Extinction rate of a population with infection and pair reproduction

Each site of an infinite chain is empty (0) or holds a particle (1). Strings of adjacent sites change as follows:
1 → 0 at rate 1
10 → 11 and 01 → 11 at rate 0.5 each
110 → 111 and 011 → 111 at rate 0.25 each
Bound the gap α above the empty state: the supremum of the rates at which the mean particle number decays exponentially from every finite start.

Bounds are rounded outwards (lower ones down, upper ones up). The percentage width comes from the printed bounds.

Let [w] count the occurrences of a pattern w, with * for any site, and let a prime denote the expected rate of change. Empty sites can be eliminated, as in [10] = [1] − [11]. Then
[1]′ = −0.5[11] − 0.5[111]
[11]′ = [1] − 2.5[11] + [1*1] − 1.5[111] + 0.25[1*11] + 0.25[11*1] − 0.5[1111]
[1*1]′ = 1.5[11] − 2[1*1] − 1.5[111] + [1**1] − 0.5[1*11] − 0.5[11*1] + 0.25[1**11] − 0.25[1*111] + 0.25[11**1] − 0.25[111*1]
[111]′ = 1.5[11] + [1*1] − 5.5[111] + 0.75[1*11] + 0.75[11*1] − 1.5[1111] + 0.5[11*11] − 0.5[11111]

Lower bounds. These equations need not close. It is enough to find a combination F, at least a multiple of the particle number, with F′ ≤ −γF in every finite configuration; then α ≥ γ.
- F = [1] has F′ = −0.5[11] − 0.5[111]. On the configurations 1, 11, 101, 111, 1001, 1011, 1101, 1111, −F′/F is 0, 0.25, 0, 0.50, 0, 0.17, 0.17, 0.63. In general −F′ = 0.5[11] + 0.5[111] ≥ 0, which does not show decay.
- F = 4[1] − [11] = 3[1] + [01] has F′ = −[1] + 0.5[11] − [1*1] − 0.5[111] − 0.25[1*11] − 0.25[11*1] + 0.5[1111]. On the configurations 1, 11, 101, 111, 1001, 1011, 1101, 1111, −F′/F is 0.25, 0.21, 0.38, 0.35, 0.25, 0.34, 0.34, 0.42. In general −F′ − 0.21F = 0.015[1] + 1.145[101] + 1.355[111] + 0.145[0010] + 0.105[1011] + 0.25[1101] ≥ 0, so α ≥ 0.21.
- F = 20[1] − 6[11] − 3[1*1] + [111] = 12[1] + 5[01] + 3[001] + 2[011] has F′ = −6[1] + 2[11] + [1*1] − 2[111] − 3[1**1] + 0.75[1*11] + 0.75[11*1] + 1.5[1111] − 0.75[1**11] + 0.75[1*111] − 0.75[11**1] + 0.5[11*11] + 0.75[111*1] − 0.5[11111]. On the configurations 1, 11, 101, 111, 1001, 1011, 1101, 1111, −F′/F is 0.30, 0.29, 0.30, 0.33, 0.38, 0.34, 0.34, 0.34. In general −F′ − 0.29F = 0.07[1] + 1.45[111] + 3.13[1001] + 2.25[1011] + 2.12[1101] + 0.13[01000] + 0.75[10011] + 0.62[11001] + [11011] ≥ 0, so α ≥ 0.29.

Upper bounds. Ending the process once its particles span more than 3 sites only speeds the decay. The shapes 1, 11, 101, 111 then have the generator G = [[−2,1,0,0], [2,−3.5,0,1.5], [2,0,−4,1], [0,2,1,−4.5]]. The vector f = (18, 22, 16, 16) has −Gf = (14, 17, 12, 12) ≤ 0.778f, so α ≤ 0.778. Widths 2, 4, 6, 9, 12 with f optimized give 1.15, 0.582, 0.420, 0.351, 0.3336 (the last in 4 s).

An F with F′ ≥ −γF likewise gives α ≤ γ. Linear programs over the patterns up to each length, verified in integers, give:
length | α ≥ | α ≤ | seconds
1 | none | 1.00 | 0.2
2 | 0.219 | 0.586 | 0.2
3 | 0.311 | 0.449 | 0.2
4 | 0.322 | 0.394 | 0.2
5 | 0.3261 | 0.366 | 0.4
6 | 0.3272 | 0.351 | 0.7
8 | 0.3277 | 0.3362 | 11

So 0.3277 ≤ α ≤ 0.3336, a width of 1.8% of the upper bound. Of the lengths tried, 2 is the first to prove exponential extinction.